A particle in a convex heptagon

The vertices are A(0, 0), B(2, 0), C(4, 1), D(3, 4), E(2, 4), F(1, 3) and G(0, 1). Bound the lowest eigenvalue λ of the continuum −∇² with hard walls.

Bounds are rounded outwards (lower ones down, upper ones up), and mean energies are rounded up. Gaps and errors come from the printed bounds.

Each side has a linear function d that vanishes on it, and a point's distance from it is d/|∇d|.

side | function | length | value at (2, 2) | length/distance
AB | d₁ = y | 2 | 2 | 1
BC | d₂ = 2y + 2 − x | √5 | 4 | 5/4
CD | d₃ = 13 − 3x − y | √10 | 5 | 2
DE | d₄ = 4 − y | 1 | 2 | 1/2
EF | d₅ = x + 2 − y | √2 | 2 | 1
FG | d₆ = 2x + 1 − y | √5 | 3 | 5/3
GA | d₇ = x | 1 | 2 | 1/2

The area is S = 11, the perimeter P = 13.049, and the last column adds up to Q = 7.9167. As 5d₂ + 3d₃ + 7d₆ = 56, the inradius is R ≤ 56/(5√5 + 3√10 + 7√5) ≤ 1.542. With j = 2.4048255… the first zero of J₀, the classical inequalities for convex regions give:

name | inequality | bound
Hersch | λ ≥ (π/2R)² | 1.037
Makai | λ ≥ (πP/4S)² | 0.8680
Faber–Krahn | λ ≥ πj²/S | 1.651
Pólya–Szegő | λ ≤ j²Q/2S | 2.082
Pólya | λ ≤ (πP/2S)² | 3.473

Next, |∇ψ|² = (5/56)(∂xψ − 3∂yψ)² + (6/35)(2∂xψ + ∂yψ)² + (1/40)(3∂xψ − ∂yψ)². The longest chords in these directions are (8/7)×(1, −3) (between E and (22/7, 4/7)), (13/7)×(2, 1) (between A and (26/7, 13/7)) and (8/7)×(3, −1) (between C and (4/7, 15/7)). On a chord t×v, the squared derivative along v costs at least π²/t², so λ ≥ π²(35/512 + 42/845 + 49/2560) ≥ 1.354.

Barta's bound is the infimum of −∇²φ/φ for a positive φ. With φ = d₁^0.3 d₂^0.7 d₃^0.9 d₄^0.4 d₅^0.4 d₆^0.6 d₇^0.4 that ratio is

0.21/d₁² + 1.05/d₂² + 0.9/d₃² + 0.24/d₄² + 0.48/d₅² + 1.2/d₆² + 0.24/d₇² − 0.84/(d₁d₂) + 0.54/(d₁d₃) + 0.24/(d₁d₄) + 0.24/(d₁d₅) + 0.36/(d₁d₆) − 1.26/(d₂d₃) + 1.12/(d₂d₄) + 1.68/(d₂d₅) + 3.36/(d₂d₆) + 0.56/(d₂d₇) − 0.72/(d₃d₄) + 1.44/(d₃d₅) + 5.4/(d₃d₆) + 2.16/(d₃d₇) − 0.32/(d₄d₅) − 0.48/(d₄d₆) − 1.44/(d₅d₆) − 0.32/(d₅d₇) − 0.96/(d₆d₇).

Exact Bernstein coefficients on 11 triangles show it to be at least 1.29. At (1.9, 2), where d = (2, 4.1, 5.3, 2, 1.9, 2.8, 1.9), it is 1.298. This bound is below Faber–Krahn's.

Crouzeix–Raviart elements prove λ₂ ≥ 3.95, so Temple's bound is mean − variance/(3.95 − mean). The trial states are d₁d₂d₃d₄d₅d₆d₇ times a polynomial. The mean energy and variance below belong to the polynomial that is best for Temple, and Rayleigh's upper bound has its own.

degree | terms | mean | variance | Temple | Rayleigh | gap/Rayleigh | time
0 | 1 | 2.367 | 3.117 | 0.397 | 2.367 | 83% | 6 ms
1 | 3 | 2.148 | 2.423 | 0.803 | 2.087 | 62% | 9 ms
2 | 6 | 2.248 | 1.956 | 1.098 | 1.975 | 44% | 10 ms
4 | 15 | 2.229 | 1.732 | 1.222 | 1.896 | 36% | 20 ms
6 | 28 | 2.171 | 1.525 | 1.313 | 1.873 | 30% | 30 ms
8 | 45 | 2.108 | 1.32 | 1.391 | 1.8653 | 25% | 50 ms

Lehmann–Goerisch with 941 quintic finite-element functions gives 1.859865 ≤ λ ≤ 1.859867. Measured from the latter, Temple's error at degree 8 is about 86 times Rayleigh's. At F, with 161.6°, ψ grows as r^1.11, but these polynomials as r².